Ground-state bootstrap of two capacitively coupled Josephson junctions

Superconducting islands 1 and 2 and the ground, 0, are joined by the junctions 1–2 and 2–0 (area 0.5). A junction of the default area, 1, has capacitance C and Josephson energy 10, in units of e²/2C. A further capacitance 2C joins each of 1–0 and 2–0. H = 4nᵀc⁻¹n + V, where c is the capacitance matrix in units of C, nⱼ = −i ∂/∂φⱼ counts Cooper pairs, with no cut-off, and
  V = −5 cos φ₂ − 10 cos(φ₁ − φ₂).
Bound the ground energy E₀ on both sides.

Bounds, including derived ones, are rounded outwards (lower ones down, upper ones up). Gaps and growth factors come from the printed numbers.

Here c = [3, −1; −1, 3.5], so the charging energy is (28n₁² + 16n₁n₂ + 24n₂²)/19. The ground state is invariant under (φ₁, φ₂) → (−φ₁, −φ₂). For an angle θ, write i[H, θ] = 2κm with [θ, m] = i, and V′ = i[m, V]. The stationarity of m sin tθ is the recursion 2κt⟨m cos tθ m⟩ = ⟨V′ sin tθ⟩ − ½κt³⟨cos tθ⟩. For instance, at t = 1:
  θ = φ₁ − φ₂: κ = 36/19, m = (5n₁ − 4n₂)/9, V′ = (−20 sin φ₂ + 90 sin(φ₁ − φ₂))/9
    ⟨m cos θ m⟩ = (855 + 190⟨cos φ₁⟩ − 162⟨cos(φ₁ − φ₂)⟩ − 190⟨cos(φ₁ − 2φ₂)⟩ − 855⟨cos(2φ₁ − 2φ₂)⟩)/648
  θ = φ₂: κ = 24/19, m = (n₁ + 3n₂)/3, V′ = (15 sin φ₂ − 20 sin(φ₁ − φ₂))/3
    ⟨m cos θ m⟩ = (285 + 380⟨cos φ₁⟩ − 72⟨cos φ₂⟩ − 285⟨cos 2φ₂⟩ − 380⟨cos(φ₁ − 2φ₂)⟩)/288

For a real periodic F, H is the local energy ε = (H exp F)/exp F plus a positive form in the operators ∂ⱼ − ∂ⱼF. Take
  F = 0.9 cos φ₂ + 1.3 cos(φ₁ − φ₂)
  ∂₁F = −1.3 sin(φ₁ − φ₂)
  ∂₂F = −0.9 sin φ₂ + 1.3 sin(φ₁ − φ₂)
  ε = (−2007 − 936 cos φ₁ − 3670 cos φ₂ − 7160 cos(φ₁ − φ₂) + 486 cos 2φ₂ + 936 cos(φ₁ − 2φ₂) + 1521 cos(2φ₁ − 2φ₂))/950
A sum of squares proves ε ≥ −11.45, so E₀ ≥ −11.45. With more harmonics,
  F = 0.41 cos φ₁ + 1.42 cos φ₂ + 1.64 cos(φ₁ − φ₂) − 0.08 cos 2φ₂ − 0.02 cos(φ₁ − 2φ₂) − 0.08 cos(2φ₁ − 2φ₂)
  ε = (−378747 − 130376 cos φ₁ − 336048 cos φ₂ + 9719 cos 2φ₁ + 44280 cos(φ₁ + φ₂) − 625176 cos(φ₁ − φ₂) + 83076 cos 2φ₂ + 85416 cos(2φ₁ − φ₂) − 2624 cos(φ₁ + 2φ₂) + 186288 cos(φ₁ − 2φ₂) − 27264 cos 3φ₂ + 183972 cos(2φ₁ − 2φ₂) − 26672 cos(φ₁ − 3φ₂) + 1536 cos 4φ₂ − 6560 cos(3φ₁ − 2φ₂) − 26704 cos(2φ₁ − 3φ₂) + 640 cos(φ₁ − 4φ₂) − 47232 cos(3φ₁ − 3φ₂) + 2140 cos(2φ₁ − 4φ₂) + 832 cos(3φ₁ − 4φ₂) + 2304 cos(4φ₁ − 4φ₂))/95000
Now ε ≥ −10.7, so E₀ ≥ −10.7.

At level L, an operator O combines products of up to L of V's exponentials, and of up to L − 1 with one nⱼ. Every state has ⟨O†O⟩ ≥ 0, and the ground state is stationary and has ⟨O†[H, O]⟩ ≥ 0 too. The least and greatest ⟨H⟩ that they allow bound E₀, by exactly checked semidefinite duals. The gap is from the lower bound to the best trial energy, relative to the zero-point energy, E₀ − min V ≈ 4.48.

L | operators | lower, from ⟨O†O⟩ alone | lower | upper | gap | seconds
1 | 7 | −10.87 | −10.82 | none | 0.067 | 0.07
2 | 23 | −10.535 | −10.5240 | −9.59 | 8.5×10⁻⁴ | 0.2
3 | 51 | −10.5220 | −10.52040 | −10.488 | 4.4×10⁻⁵ | 1
4 | 91 | −10.52065 | −10.520232 | −10.5125 | 6.5×10⁻⁶ | 7

Trial states give E₀ ≤ −9.53 (a product state) and E₀ ≤ −10.520203 (all |nⱼ| ≤ 15). With constraints left out at level 2:

restriction | lower | distance from the best trial energy grows by
no exponential multiplies an nⱼ | −10.572 | ×14
only multiples of one term's angle | −10.5248 | ×1.2
⟨O†[H, O]⟩ ≥ 0 only at level 1, stationarity kept | −10.534 | ×3.6
no product of two exponentials | −10.545 | ×6.5
no new operator uses φ₂ | −10.619 | ×26

The constraints bound other means too. The last two columns are uncertified.

mean of | certified at level 2, with ⟨H⟩ ≤ the trial energy | an optimum of ⟨O†O⟩ ≥ 0 at level 1 | product state
cos(φ₁ − φ₂) | [0.8484, 0.8497] | 0.85 | 0.76
cos φ₂ | [0.8322, 0.8348] | 0.84 | 0.89
n₁² | [0.8266, 0.8355] | 0.71 | 0.80
n₁n₂ | [−0.6093, −0.6040] | −0.52 | 0 within 10⁻⁴
n₂² | [1.1262, 1.1329] | 0.96 | 1.09

O = −sin φ₂ − 0.5 sin(φ₁ − φ₂) has zero mean, ⟨O[H, O]⟩ ≤ 0.701 and ⟨O²⟩ ≥ 0.246, so E₁ − E₀ ≤ 2.850 (diagonalization gives 2.559). The harmonic approximation min V + ½Σω, with min V ≈ −15 and ω ≈ 2.81, 6.53, gives −10.33, which is provably too high.